A one-dimensional cluster A₂B₂ with contact forces

The real line holds two bosons A of mass 1 and two bosons B of mass 5. H = Σpᵢ²/2mᵢ + Σgᵢⱼδ(xᵢ − xⱼ) over six pairs (ħ = 1), where g(AA) = −2, g(AB) = −1 and g(BB) = −2. Is A₂B₂ stable, and where is the bottom E of its spectrum?

Decimal bounds, including those on the margin of stability, are rounded outwards (lower ones down, upper ones up). Percentages come from the printed bounds.

A pair of reduced mass μ has the cusp exp(−κ|x|), with κ = −μg: κ(AA) = 2 × 1/2 = 1, κ(AB) = 1 × 5/6 = 5/6 and κ(BB) = 2 × 5/2 = 5. So A₂ is bound at −½ × 1 × 2 = −1, AB is bound at −½ × 5/6 × 1 = −5/12 and B₂ is bound at −½ × 5 × 2 = −5.

Hall–Post: the internal kinetic energy is the sum of the pairs' relative ones with weights (mᵢ + mⱼ)/12, and each weight divides that pair's energy. That gives E ≥ −1/(1/6) − 4 × (5/12)/(1/2) − 5/(5/6) = −46/3 ≥ −15.3334.

Barta: E is at least the least Hψ/ψ of any positive ψ. The product ψ of the six cusps cancels every δ, and decays in each gap at the rate a = Σκ of the pairs spanning it. With vᵢ = −∂ᵢ ln ψ/mᵢ, the four orderings up to reflection have
ordering | a | v | Hψ/ψ = −Σ½mv² | probability
AABB | 8/3, 10/3, 20/3 | −8/3, −2/3, −2/3, 4/3 | −32/9 − 2/9 − 10/9 − 40/9 = −28/3 | 46/95
ABAB | 8/3, 23/3, 20/3 | −8/3, −1, 1, 4/3 | −32/9 − 5/2 − 1/2 − 40/9 = −11 | 4/19
ABBA | 8/3, 23/3, 8/3 | −8/3, −1, 1, 8/3 | −32/9 − 5/2 − 5/2 − 32/9 = −109/9 | 5/19
BAAB | 20/3, 23/3, 20/3 | −4/3, −1, 1, 4/3 | −40/9 − 1/2 − 1/2 − 40/9 = −89/9 | 4/95
The least value, in ABBA, proves E ≥ −109/9 ≥ −12.1112. The probabilities go as 1/Πa, halved for ABBA and BAAB with no separate mirror image, and averaging gives E ≤ −595/57 ≤ −10.4385.

The v need not be a gradient. Squaring ∂ᵢ + mᵢvᵢ proves E ≥ −max Σ½mv² whenever the separation speeds of two neighbours, before and after their exchange, add up to at least −2g: 4 for AA, 2 for AB and 4 for BB. The optimum rounds to this, with v reversed and negated in mirror images.
ordering | v | Σ½mv²
AABB | −2.94, −0.94, −0.61, 1.39 | 10.5241
ABAB | −2.59, −0.97, 0.7, 1.35 | 10.50755
ABBA | −2.35, −1, 1, 2.35 | 10.5225
BAAB | −1.38, −1, 1, 1.38 | 10.522
In AABB, for instance, AA has 2 × 2 = 4, AB has 0.33 + 1.67 = 2 with ABAB and BB has 2 × 2 = 4. Hence E ≥ −10.5241.

For an upper bound, let the rate in a gap depend freely on the two groups that it separates: a = 2.6 for A–AB₂, 6.8 for B–A₂B, 3.6 for A₂–B₂ and 7.6 for AB–AB.
ordering | probability | v | Σ½mv² | contacts Σga
AABB | 0.4579 | −2.6, −1, −0.64, 1.36 | 9.528 | −5.2 − 3.6 − 13.6 = −22.4
ABAB | 0.2169 | −2.6, −1, 0.8, 1.36 | 10.82 | −2.6 − 7.6 − 6.8 = −17
ABBA | 0.2837 | −2.6, −1, 1, 2.6 | 11.76 | −2.6 − 15.2 − 2.6 = −20.4
BAAB | 0.0415 | −1.36, −0.8, 0.8, 1.36 | 9.888 | −6.8 − 15.2 − 6.8 = −28.8
The unrounded entries give E ≤ −10.4695, and sums of 3, 8 and 24 such functions, with identical particles told apart and then symmetrized, give −10.4806, −10.4923 and −10.4943 (0.85 s).

Against E ≤ −10.4943, relative gaps are 46% for Hall–Post, 15% for Barta and 0.24% for the unrounded v, whose bound is −10.5199 (9 ms). Uncertified, the optimum's multipliers (and the trial state) give probability 0.422 (0.441) to AABB, 0.316 (0.299) to ABBA and 0.220 (0.217) to ABAB, the trial state's three likeliest orderings, while ⟨δ⟩ is 1.57 (1.54) for AA, 1.85 (1.85) for AB and 5.26 (5.26) for BB.

The same bound on the fragments gives thresholds of at least −6.5630 for A + AB₂, −6 for A₂ + B₂, at least −2.4624 for B + A₂B and −5/6 for AB + AB. So A₂B₂ is stable, by at least 3.9313, or about 37% of |E|.